Weighted cluster bounds for the infinite-U Hubbard model on a chain with four-rings, pentagons and four sites per cell at n = 1/2

Spin-½ electrons move on an infinite one-dimensional lattice with sites A, B, C and D in each cell, and the operators c are projected so that no site is doubly occupied. Each cell's bonds, with the far end's cell offset in brackets, are of four types:
  α: A–B, A–C
  β: B–D, C–D
  γ: B–C(1)
  δ: C–D(1), D–B(1)
Coordination numbers are 2 for A, and 4 for B, C and D.

  H = −Σ_bonds t T_ij,

with T_ij = Σ_σ (c†_iσ c_jσ + h.c.) and n_i = n_i↑ + n_i↓. Here t = −1. There are n = 1/2 electrons per site, or 2 per cell, and e is the ground-state energy per site. How well do clusters of 2 to 10 sites bound e from below?

Bounds are rounded outwards (lower ones down, upper ones up). Unless stated otherwise, gaps and percentages come from the printed numbers.

Single bonds. First write H as a sum of two-site operators h.
  α, 2 per cell (1 = A, 2 = B): h = T_12. With N = 0 to 2 electrons the lowest levels are 0, −1 and 0.
  β, 2 per cell (1 = B, 2 = D): the same h as α.
  γ, 1 per cell (1 = B, 2 = C): the same h as α.
  δ, 2 per cell (1 = C, 2 = D): the same h as α.
The minima add, so e ≥ [2 × (−1) + 2 × (−1) − 1 + 2 × (−1)]/4 = −1.7500.

Upper bounds come from trial states. Uncorrelated sites, filled at random, have energy 0. A Fermi sea with one fixed spin direction on each site (a net spin of 0.25 per site) gives e ≤ −0.7761. Matrix-product states of bond dimension 16, 40 and 100 give e ≤ −0.8490, −0.8684 and −0.8738. A gap is the distance from a lower bound to −0.8738, relative to the energy 0.8738 gained over the uncorrelated sites.

Anderson's clusters. Averaging a ground state over the lattice's symmetries keeps its energy and gives equivalent terms equal means. The equivalent sites are B ~ C. So if a cluster operator h has the same total coefficient, for each type of term, as one cell of H − μ Σ n_i, then 4e − 2μ = ⟨h⟩, which is at least the lowest level λ of h over all sectors of particle number and Sᶻ. Each bound has its own best μ, and a cluster's means refer to a mixture of the lowest states of h with the right density. Several clusters (I, II, …) may share h, and then their λ add. In equal sharing, each of them counts once for every symmetric copy that it has per cell. The table gives the lower bound on e when each total is shared equally, and when the shares are optimized. Sites are named by position, so B1 is site B of cell 1.
row | sites | shape | bonds | largest sector | equal weights | optimized | gap | seconds
(a) | A0 B0 D0; B0 C1 D2 | path; path | 1α 1β; 1γ 1δ | 6 | −1.2662 | −1.2662 | 45% | <0.1
(b) | A0 B0 D0 B1; A0 B0 C0 C1 | path; path | 1α 1β 1δ; 2α 1γ | 12 | −1.2821 | −1.2375 | 42% | 0.1
(c) | A0 B0 D0 C1; A0 B0 C0 D1 | star; path | 1α 1β 1γ; 2α 1δ | 12 | −1.3242 | −1.2377 | 42% | 0.1
(d) | A0 B0 C0 C1 D1 | 5-ring | 2α 1β 1γ 1δ | 30 | −1.1334 | −1.1307 | 29% | <0.1
(e) | B0 A1 C1 D1 D2 | star | 1α 1β 1γ 1δ | 30 | −1.0599 | −1.0567 | 21% | <0.1
(f) | A0 B0 C0 D0 C1 D1 | 4-ring, two 5-rings | 2α 3β 1γ 1δ | 90 | −1.1040 | −1.0969 | 26% | 0.1
(g) | B0 A1 B1 C1 D1 D2 | 4-ring, two dangling sites | 2α 2β 1γ 1δ | 90 | −1.0656 | −1.0232 | 17% | 0.1
(h) | A0 B0 C0 D0 B1 C1 D1 | two 4-rings, three 5-rings | 2α 4β 1γ 2δ | 210 | −1.0501 | −1.0359 | 19% | 0.3
(i) | B0 D0 A1 B1 C1 D1 C2 | 4-ring, two 5-rings, one dangling site | 2α 3β 2γ 1δ | 210 | −1.0557 | −1.0097 | 16% | 0.4
(j) | A0 B0 C0 D0 A1 B1 C1 D1 | three 4-rings, four 5-rings | 4α 4β 1γ 2δ | 560 | −1.0291 | −1.0282 | 18% | 0.3
(k) | B0 D0 A1 B1 C1 D1 C2 D2 | 4-ring, four 5-rings | 2α 4β 2γ 2δ | 560 | −1.0230 | −1.0014 | 15% | 0.4
(l) | A0 B0 C0 D0 A1 B1 C1 D1 B2 | three 4-rings, four 5-rings, one dangling site | 4α 4β 1γ 3δ | 1680 | −0.9876 | −0.9716 | 11% | 2
(m) | A0 B0 C0 A1 B1 C1 D1 B2 D2 | two 4-rings, 5-ring | 4α 3β 1γ 3δ | 1680 | −1.0002 | −0.9408 | 7.7% | 3
(n) | A0 B0 C0 D0 A1 B1 C1 D1 B2 D2 | four 4-rings, four 5-rings | 4α 5β 1γ 4δ | 4200 | −0.9785 | −0.9353 | 7.0% | 20
(o) | B0 C0 D0 A1 B1 C1 D1 B2 C2 D2 | three 4-rings, six 5-rings | 2α 6β 2γ 4δ | 4200 | −0.9700 | −0.9291 | 6.3% | 7
With equal weights (b), (c), (f) and (g) each lose to some smaller cluster. Optimized, (m) with 9 sites beats every equal-weight row. At equal size, optimized (e) beats (d), (g) beats (f), (i) beats (h), (k) beats (j) and (m) beats (l) despite having fewer bonds.

Number the sites as listed, from 1. Row (b) has bonds α 12, β 23, δ 34 in I and α 12 13, γ 24 in II. Its optimized weights, at μ = 0, round to
  h on I = 2 T_23 + 2 T_34.
  h on II = 1.5 T_12 + 0.5 T_13 + T_24.
With 0, 1, 2, … electrons the lowest levels are about 0.00, −2.828, −2.828, −2.828, 0.00 on I; 0.00, −1.85, −2.121, −1.85, 0.00 on II. The proved minima give e ≥ [−2.8285 − 2.1214]/4 ≥ −1.2375.

Row (e) has bonds α 23, β 34, γ 13, δ 35. Its optimized weights, at μ = 0.47, round to
  h = 2 T_23 + 2 T_34 + T_13 + 2 T_35 − 0.47 n_2 − 0.17 n_1 − 0.77 n_3 − 0.23 n_4 − 0.24 n_5.
The levels are about 0.00, −4.15, −5.165, −5.169, −4.96, −1.88. The proved minimum gives e ≥ [−5.1688 + 0.47 × 2]/4 = −1.0572. A separate certificate, not shown, has less rounded coefficients, and its own minimum over all particle numbers gives −1.0567.

Row (g) has bonds α 23 24, β 35 45, γ 14, δ 46. Its optimized weights, at μ = 0.1, round to
  h = 0.38 T_23 + 1.62 T_24 + 0.39 T_35 + 1.61 T_45 + T_14 + 2 T_46 − 0.1 n_2 − 0.01 n_1 + 0.12 n_3 − 0.31 n_4 − 0.02 n_5 − 0.08 n_6.
The levels are about 0.00, −3.41, −4.293, −4.293, −4.09, −3.44, −0.40. The proved minimum gives e ≥ [−4.2928 + 0.1 × 2]/4 = −1.0232.

Row (m) has bonds α 12 13 45 46, β 57 67 89, γ 26, δ 37 69 78. In its certificate, at μ = −0.02, h is the sum over rows of the coefficient times the average of the operators.
operators | equal share | mean at equal shares (uncertified) | optimized coefficient, rounded
T_ij on α bonds, total 2:
  T_12 | 1/4 | −0.57 | 0.19
  T_13 | 1/4 | −0.68 | 0.13
  T_45 | 1/4 | −0.78 | 0.41
  T_46 | 1/4 | −0.37 | 1.27
T_ij on β bonds, total 2:
  T_57 | 1/3 | −0.49 | 0.54
  T_67 | 1/3 | −0.43 | 1.25
  T_89 | 1/3 | −0.79 | 0.21
T_ij on δ bonds, total 2:
  T_37 | 1/3 | −0.56 | 0.49
  T_69 | 1/3 | −0.44 | 0.94
  T_78 | 1/3 | −0.47 | 0.57
n_i on A, total 0.02:
  n_1 | 1/2 | 0.50 | 0.03
  n_4 | 1/2 | 0.51 | −0.01
n_i on B and C, total 0.04:
  n_2 | 1/5 | 0.50 | 0.01
  n_3 | 1/5 | 0.50 | 0.03
  n_5 | 1/5 | 0.50 | 0.02
  n_6 | 1/5 | 0.50 | −0.05
  n_8 | 1/5 | 0.50 | 0.03
n_i on D, total 0.02:
  n_7 | 1/2 | 0.50 | 0.02
  n_9 | 1/2 | 0.50 | 0
The terms that leave no choice add T_26.
The levels are about 0.00, −2.39, −3.39, −3.66, −3.725, −3.724, −3.51, −3.16, −2.27, 0.08. The proved minimum gives e ≥ [−3.7249 − 0.02 × 2]/4 ≥ −0.9413. A separate certificate with less rounded coefficients gives −0.9408. Equal weights let ⟨T_46⟩ exceed ⟨T_45⟩ by 0.41, and the optimum brings both to about −0.60.

Reweighting (m) gains 0.0594, or 47% of its gap at equal weights. By the unrounded bounds of separate runs, reweighting only T_ij gives 99% of that gain and only n_i gives under 1%.

The gap 0.0670 of (m) splits among the terms of H by the difference of their uncertified means:
term | coefficient per site | mean in the bound | in the best trial state | part of the gap
T_ij on α bonds | 0.5 | −0.596 | −0.615 | −0.010
T_ij on β bonds | 0.5 | −0.477 | −0.527 | −0.025
T_ij on γ bonds | 0.25 | −0.552 | −0.432 | 0.030
T_ij on δ bonds | 0.5 | −0.533 | −0.389 | 0.072

Result: −0.9291 ≤ e ≤ −0.8738, a gap of 6.3%. The lower bound comes from row (o), by a separate certificate that is not shown. The best mean-field energy found, −0.7761, is too high by 0.0977 to 0.1530.